An expectation value from energy bounds for a sum of exponentials

(a) A particle in three dimensions has H = −∇² + V with V = −36e^(−r) + 6e^(−2r) (ħ²/2m = 1). E₀ is its lowest energy. Enclose ⟨(1 − e^(−r))²⟩₀, the average in the eigenstate of energy E₀.
(b) As in (a), with V = −36e^(−r) + 10e^(−2r).

Bounds are rounded outwards (lower ones down, upper ones up). Gaps and percentages come from the rounded numbers as printed.

(a) The ground state has no node, so work among s states. On u = rψ, with u(0) = 0, H acts as −u″ + Vu. Put z = 1 − e^(−r) ∈ (0, 1), so that z′ = 1 − z and V = −30 + 24z + 6z².

If H + λO ≥ e, then E₀ + λ⟨O⟩₀ ≥ e. With an upper bound on E₀, each sign of λ bounds ⟨O⟩₀ from one side. Here O = z². Take u = (1 + 5z)φ with φ = z e^(−5r/2), so that u′/φ = 1/z + 13/2 − 45z/2. Averaging over the normalized φ², ⟨zⁿ⁺¹⟩/⟨zⁿ⟩ = (n + 3)/(n + 8), so ⟨1/z²⟩ = 21, ⟨1/z⟩ = 7/2, ⟨z⟩ = 3/8, ⟨z²⟩ = 1/6, ⟨z³⟩ = 1/12 and ⟨z⁴⟩ = 1/22. Then
  norm = ⟨1 + 10z + 25z²⟩ = 1 + 15/4 + 25/6 = 107/12
  kinetic = ⟨1/z² + 13/z − 11/4 − 585z/2 + 2025z²/4⟩ = 21 + 91/2 − 11/4 − 1755/16 + 675/8 = 615/16
  potential = ⟨−30 − 276z − 504z² + 660z³ + 150z⁴⟩ = −30 − 207/2 − 84 + 55 + 75/11 = −3425/22
and E₀ ≤ (615/16 − 3425/22)/(107/12) = −61905/4708 < −13.148. That decimal is used below.

For real W(r), integrating ‖u′ + Wu‖² by parts gives H = A†A + U, with A = d/dr + W and U = V + W′ − W² (it is enough to treat u that vanish near r = 0). As A†A ≥ 0, H ≥ inf U, and a number lies under U if the difference can be written with no negative term.

With λ = 6, V becomes −30 + 24z + 12z². For W = −9/(10z) + 7z − 12z²/5,
  W′ = 9/(10z²) − 9/(10z) + 7 − 59z/5 + 24z²/5 and W² = 81/(100z²) − 63/5 + 108z/25 + 49z² − 168z³/5 + 144z⁴/25
  U = 9/(100z²) − 9/(10z) − 52/5 + 197z/25 − 161z²/5 + 168z³/5 − 144z⁴/25
  z²(U + 243/20) = 9/100 − 9z/10 + 7z²/4 + 197z³/25 − 161z⁴/5 + 168z⁵/5 − 144z⁶/25 = (z − 1/2)²[(z − 1/4)²[z(624/25 − 144z/25) + 3/25] + (49/5)(z − 5/28)²] + (4/25)(z − 1/4)² ≥ 0
so H + 6O ≥ −243/20 = −12.15. Hence ⟨O⟩₀ ≥ (−243/20 + 13.148)/6 = 499/3000 > 0.166.

With λ = −6, V becomes 24z − 30. For W = −9/(10z) + 6z − 5z²/2,
  W′ = 9/(10z²) − 9/(10z) + 6 − 11z + 5z² and W² = 81/(100z²) − 54/5 + 9z/2 + 36z² − 30z³ + 25z⁴/4
  U = 9/(100z²) − 9/(10z) − 66/5 + 17z/2 − 31z² + 30z³ − 25z⁴/4
  z²(U + 743/50) = 9/100 − 9z/10 + 83z²/50 + 17z³/2 − 31z⁴ + 30z⁵ − 25z⁶/4 = (z − 3/5)²[(z − 1/5)²[z(20 − 25z/4) + 25/4] + z²/4] + 3z/250 ≥ 0
so H − 6O ≥ −743/50 = −14.86. Hence ⟨O⟩₀ ≤ (−743/50 + 13.148)/(−6) = 107/375 < 0.286.

So 0.166 ≤ ⟨(1 − e^(−r))²⟩₀ ≤ 0.286, a gap of 86% of the observable's standard deviation (0.139). Numerically (uncertified) ⟨(1 − e^(−r))²⟩₀ ≈ 0.2275. On the same scale the lower bound misses it by 44%, and the upper by 42%.

(b) Put z = 1 − e^(−r) ∈ (0, 1), so that z′ = 1 − z and V = −26 + 16z + 10z².

Take u = (1 + 6z)φ with φ = z e^(−5r/2), so that u′/φ = 1/z + 17/2 − 27z. Averaging over the normalized φ², ⟨zⁿ⁺¹⟩/⟨zⁿ⟩ = (n + 3)/(n + 8), so ⟨1/z²⟩ = 21, ⟨1/z⟩ = 7/2, ⟨z⟩ = 3/8, ⟨z²⟩ = 1/6, ⟨z³⟩ = 1/12 and ⟨z⁴⟩ = 1/22. Then
  norm = ⟨1 + 12z + 36z²⟩ = 1 + 9/2 + 6 = 23/2
  kinetic = ⟨1/z² + 17/z + 73/4 − 459z + 729z²⟩ = 21 + 119/2 + 73/4 − 1377/8 + 243/2 = 385/8
  potential = ⟨−26 − 296z − 734z² + 696z³ + 360z⁴⟩ = −26 − 111 − 367/3 + 58 + 180/11 = −6104/33
and E₀ ≤ (385/8 − 6104/33)/(23/2) = −36127/3036 < −11.899. That decimal is used below.

With λ = 5, V becomes −26 + 16z + 15z². For W = −1/z + 7/10 + 107z/25,
  W′ = 1/z² − 1/z + 107/25 − 107z/25 and W² = 1/z² − 7/(5z) − 807/100 + 749z/125 + 11449z²/625
  U = 2/(5z) − 273/20 + 716z/125 − 2074z²/625
  z(U + 164/15) = 2/5 − 163z/60 + 716z²/125 − 2074z³/625 = (z − 1/3)²(6592/1875 − 2074z/625) + (158/16875 − 31z/7500) ≥ 0
so H + 5O ≥ −164/15 > −10.934. Hence ⟨O⟩₀ ≥ (−164/15 + 11.899)/5 = 2897/15000 > 0.193.

With λ = −5, V becomes −26 + 16z + 5z². For W = −9/(10z) + 21z/4 − 7z²/4,
  W′ = 9/(10z²) − 9/(10z) + 21/4 − 35z/4 + 7z²/2 and W² = 81/(100z²) − 189/20 + 63z/20 + 441z²/16 − 147z³/8 + 49z⁴/16
  U = 9/(100z²) − 9/(10z) − 113/10 + 41z/10 − 305z²/16 + 147z³/8 − 49z⁴/16
  z²(U + 33519/2500) = 9/100 − 9z/10 + 5269z²/2500 + 41z³/10 − 305z⁴/16 + 147z⁵/8 − 49z⁶/16 = (z − 3/5)²[(z − 1/5)²[z(539/40 − 49z/16) + 154331/30000] + (361/7500)(z − 113/190)²] + (68/625)(z − 3/10)² ≥ 0
so H − 5O ≥ −33519/2500 > −13.408. Hence ⟨O⟩₀ ≤ (−33519/2500 + 11.899)/(−5) = 7543/25000 < 0.302.

So 0.193 ≤ ⟨(1 − e^(−r))²⟩₀ ≤ 0.302, a gap of 75% of the observable's standard deviation (0.146). Numerically (uncertified) ⟨(1 − e^(−r))²⟩₀ ≈ 0.2454. On the same scale the lower bound misses it by 36%, and the upper by 39%.